Lower bounds from smaller clusters, for charges (−1, −2, −2, +5) of masses (5, 1.5, 1.5, 1)

Four point charges move in continuous three-dimensional space, with H = Σ pᵢ²/2mᵢ + Σᵢ<ⱼ qᵢqⱼ/rᵢⱼ and ħ = 1. Particles 1 to 4 have charges −1, −2, −2, +5 and masses 5, 1.5, 1.5, 1. E is the bottom of the spectrum, at zero total momentum, with identical particles symmetric in space. Labels such as 14 name groups of particles. Bound E by splitting H.

Bounds are rounded outwards (lower ones down, upper ones up). Gaps, and percentages of them, come from the printed numbers.

If H is split into pieces, E is at least the sum of their ground energies. An attraction −g/r with kinetic energy νk²/2, where the momentum k is conjugate to the separation, has the ground energy −g²/(2ν). An isolated pair has ν = 1/mᵢ + 1/mⱼ:
attracting pairs | g | ν | energy alone
14 | 5 | 1.2 | −10.42
24, 34 | 10 | 5/3 | −30

Drop the repulsions (12, 13, 23) and divide each particle's kinetic energy equally among its attractions. Rounded down, the pairs get ν₁₄ = 8/15; ν₂₄ = ν₃₄ = 1, so E ≥ −½[25/(8/15) + 2 × 100/1] ≥ −123.44. Tuning the shares was found to gain under 1%.

At zero total momentum p₁ can be eliminated, and any combination Σcₙpₙ with cⱼ − cᵢ = 1 (and c₁ = 0) is conjugate to the separation of i and j. A semidefinite program picks
k₁₄ = 0.656p₂ + 0.656p₃ + p₄, ν₁₄ = 0.761
k₂₄ = −0.609p₂ + 0.073p₃ + 0.391p₄, ν₂₄ = 1.43
k₃₄ = 0.073p₂ − 0.609p₃ + 0.391p₄, ν₃₄ = 1.43
To three decimals, Σνk² is 0.865p₂² + 0.865p₃² + 1.198p₄² + 0.401p₂·p₃ + 0.399p₂·p₄ + 0.399p₃·p₄, and twice the kinetic energy is 0.867p₂² + 0.867p₃² + 1.2p₄² + 0.4p₂·p₃ + 0.4p₂·p₄ + 0.4p₃·p₄. Unrounded, the latter minus the former is positive semidefinite. So E ≥ −½[25/0.761 + 2 × 100/1.43] ≥ −86.36.

A triple can also keep part of a repulsion. Each takes a positive part of the kinetic form, which fixes its three ν (rounded here, with their shares of the isolated values; the rest of each is spent in triples that lack that pair). Its energy is at least inf (hφ)/φ for its Hamiltonian h and any φ > 0 (Barta). Here log φ is a polynomial of 255 terms in compactified distances, and Bernstein expansions verify the infimum. With optimized shares:
124 (and likewise 134): potential −2.5/r₁₄ − 3.6/r₂₄ + 2/r₁₂, with ν₁₄ = 0.4934 (41%), ν₂₄ = 0.6149 (37%), ν₁₂ = 0.2217 (26%). Its pair 24 alone would have −10.54, and the triple is above −11.826.
234: potential −6.4/r₂₄ − 6.4/r₃₄ + 4/r₂₃, with ν₂₄ = 1.014 (61%), ν₃₄ = 1.014 (61%), ν₂₃ = 0.609 (46%). Its pair 24 alone would have −20.20, and the triple is above −27.984.
So E ≥ −2 × 11.826 − 27.984 ≥ −51.64.

From above, 200 correlated Gaussians give E ≤ −50.32, in ball arithmetic. Relative to that energy:
pieces | E ≥ | gap | seconds
pairs, equal shares | −123.44 | 145% | –
pairs, mixed momenta | −86.36 | 72% | 0.02
triples | −51.64 | 2.6% | 37
Thus −51.64 ≤ E ≤ −50.32, from the row for triples. Triples close 96% of the gap that pairs leave.

The rest is uncertified. The triples' own trial energies add up to −51.51, so up to about 9.8% of their gap comes from bounding them, and the rest from the splitting. With the repulsions dropped, the best triples would give about −84.7. In the Gaussian state the repulsion is 11.1 (12, 13) and 14.0 (23), or 70% of the pairs' gap of 36.04. Each triple's mean in that state exceeds its bound. The last column is the loss, relative to |E|, of the best splitting without that triple and its copies.
triple | mean | excess, over all copies | loss without it
124 (×2) | −11.392 | 0.868 | 31%
234 | −27.544 | 0.440 | 33%

The relaxations' optimal ⟨1/r⟩, beside the Gaussian state's:
pairs | coupling | pairs' optimum | triples' optimum | Gaussians
12, 13 | +2 | dropped | 2.8 | 2.77
14 | −5 | 6.57 | 3.9 | 3.47
23 | +4 | dropped | 3.3 | 3.49
24, 34 | −10 | 6.99 | 5.4 | 5.42